The ground-state spin of Fe₈Mn as a ring of 9

Sites 1…8 are Fe³⁺ (s = 5/2); site 9 is Mn²⁺ (s = 5/2). H = Σ J Sᵢ·Sⱼ over 9 bonds (model values, cm⁻¹):
J = 20 on 1–2, 2–3, 3–4, 4–5, 5–6, 6–7, 7–8
J = 10 on 1–9, 8–9
Without diagonalizing, which total spin from 1/2 to 45/2 has the least energy E(S)? M is the total Sᶻ.

Bounds are rounded outwards (lower ones down, upper ones up). Differences and the percentage come from the printed bounds.

Lieb–Mattis fails on the loop 1–2–3–4–5–6–7–8–9–1, with its 9 antiferromagnetic bonds. A best collinear state turns 2, 4, 6, 8 down and frustrates 1–9, for an energy −1000 + 2×62.5 = −875 and |M| = 5/2.

S(A) sums the spins on the sites A, and a ⊗ b → c gives the sizes of two spins and of their sum. In a coupled state Sᵢ acts as gᵢS(A) (projection theorem), with g = 1 at first. Joining A to B adds the energy K times the product S(A)·S(B), where K = Σ J gᵢgⱼ over the bonds between them:
  Align S(1,3) to 5: g = 1/2.
  Align S(7,9) to 5: g = 1/2.
  S(1,3) with S₂, 5 ⊗ 5/2 → 5/2: product (8.75 − 30 − 8.75)/2 = −15, K = 2×20×(1/2) = 20, energy −300; g scales by (30 − 15)/8.75 = 12/7 and −5/7.
  S(1,2,3) with S₅, 5/2 ⊗ 5/2 → 5: product (30 − 8.75 − 8.75)/2 = 6.25, K = 0, energy 0; g scales by 1/2 and 1/2.
  S(7,9) with S₈, 5 ⊗ 5/2 → 5/2: product (8.75 − 30 − 8.75)/2 = −15, K = 20×(1/2) + 10×(1/2) = 15, energy −225; g scales by (30 − 15)/8.75 = 12/7 and −5/7.
  S(1,2,3,5) with S₄, 5 ⊗ 5/2 → 5/2: product (8.75 − 30 − 8.75)/2 = −15, K = 20×(3/7) + 20×(1/2) = 130/7, energy −1950/7; g scales by (30 − 15)/8.75 = 12/7 and −5/7.
  S(1…5) with S(7,8,9), 5/2 ⊗ 5/2 → 5: product (30 − 8.75 − 8.75)/2 = 6.25, K = 10×(36/49)×(6/7) = 2160/343, energy 13500/343; g scales by 1/2 and 1/2.
  S(1…5,7,8,9) with S₆, 5 ⊗ 5/2 → 5/2: product (8.75 − 30 − 8.75)/2 = −15, K = 2×20×(3/7) = 120/7, energy −1800/7.
So min E ≤ −300 − 225 − 1950/7 + 13500/343 − 1800/7 < −1021.3, with S = 5/2. A matrix-product state certifies E(1/2) ≤ −1114.9. Any sector with a lower bound above that is out.

Split H − 80M into solvable pieces, whose minima add up to a lower bound. M′ is a piece's own M:
  20 S₁·S₂ − 40M′ is least at 5/2 ⊗ 5/2 → 1: 20×(−7.75) − 40×1 = −195; likewise S₇·S₈
  10 S₁·S₉ − 40M′ is least at 5/2 ⊗ 5/2 → 3: 10×(−2.75) − 40×3 = −147.5; likewise S₈·S₉
  20 S₂·S₃ − 40M′ is least at 5/2 ⊗ 5/2 → 1: 20×(−7.75) − 40×1 = −195; likewise S₆·S₇
  20 S₃·S₄ − 40M′ is least at 5/2 ⊗ 5/2 → 1: 20×(−7.75) − 40×1 = −195; likewise S₅·S₆
  20 S₄·S₅ − 40M′ is least at 5/2 ⊗ 5/2 → 1: 20×(−7.75) − 40×1 = −195
The pieces' fields total 2×40 = 80 on every site. The sum is −2×195 − 2×147.5 − 2×195 − 2×195 − 195 = −1660, so at M = S, E(S) ≥ −1660 + 80S. That reaches −1114.9 at S ≈ 6.81, and excludes S ≥ 15/2.

A moment bound minimizes ⟨H⟩ requiring only ⟨O†O⟩ ≥ 0 for spin polynomials O of a given degree (at degree 3, scalars and vectors on connected sites), and that S² acts as S(S+1) in the moments used. Optimality adds two facts about a sector's lowest state: ⟨[H, Sᵢ·Sⱼ×Sₖ]⟩ = 0, and ⟨[O, [H, O]]⟩ ≥ 0 for O = Σ c Sᵢ·Sⱼ. Certified bounds on E(S) (costs are for S = 1/2), with a dash where one wasn't run:
S | multiplets | degree 1 (20 moments, <0.1 s) ≥ | degree 2 (366, 0.5 s) ≥ | + optimality (366, 1 s) ≥ | + degree 3 (802, 2 s) ≥ | trial ≤
1/2 | 26,775 | −1320.6 | −1121.5 | −1120.5 | −1116.8 | −1114.9
3/2 | 50,904 | −1310.2 | −1112.0 | −1110.7 | −1106.8 | −1100.2
5/2 | 70,146 | −1292.7 | −1095.4 | – | – | −1021.3
7/2 | 83,000 | −1268.3 | −1071.5 | – | – | –
9/2 | 88,900 | −1236.8 | −1039.9 | – | – | –
11/2 | 88,200 | −1198.2 | −1000.3 | – | – | –
13/2 | 82,005 | −1152.5 | −952.5 | – | – | –
The spins not listed are already excluded.

Degree 1 removes none; degree 2 removes S = 3/2 to 13/2. E(1/2) is enclosed to 1.9 cm⁻¹ (0.17% of 1114.9). So the ground state has S = 1/2, and not the collinear 5/2. The lowest level of another spin lies between −1106.8 + 1114.9 = 8.1 and −1100.2 + 1116.8 = 16.6 cm⁻¹ higher.

Uncertified, symmetrized ⟨Sᵢ·Sⱼ⟩ at S = 1/2 in the last relaxation (trial state in brackets), for one bond of each symmetry class: −7.32 (−7.35) on 1–2, −6.21 (−6.13) on 1–9, −6.89 (−6.85) on 2–3, −7.16 (−7.19) on 3–4, −6.90 (−6.86) on 4–5.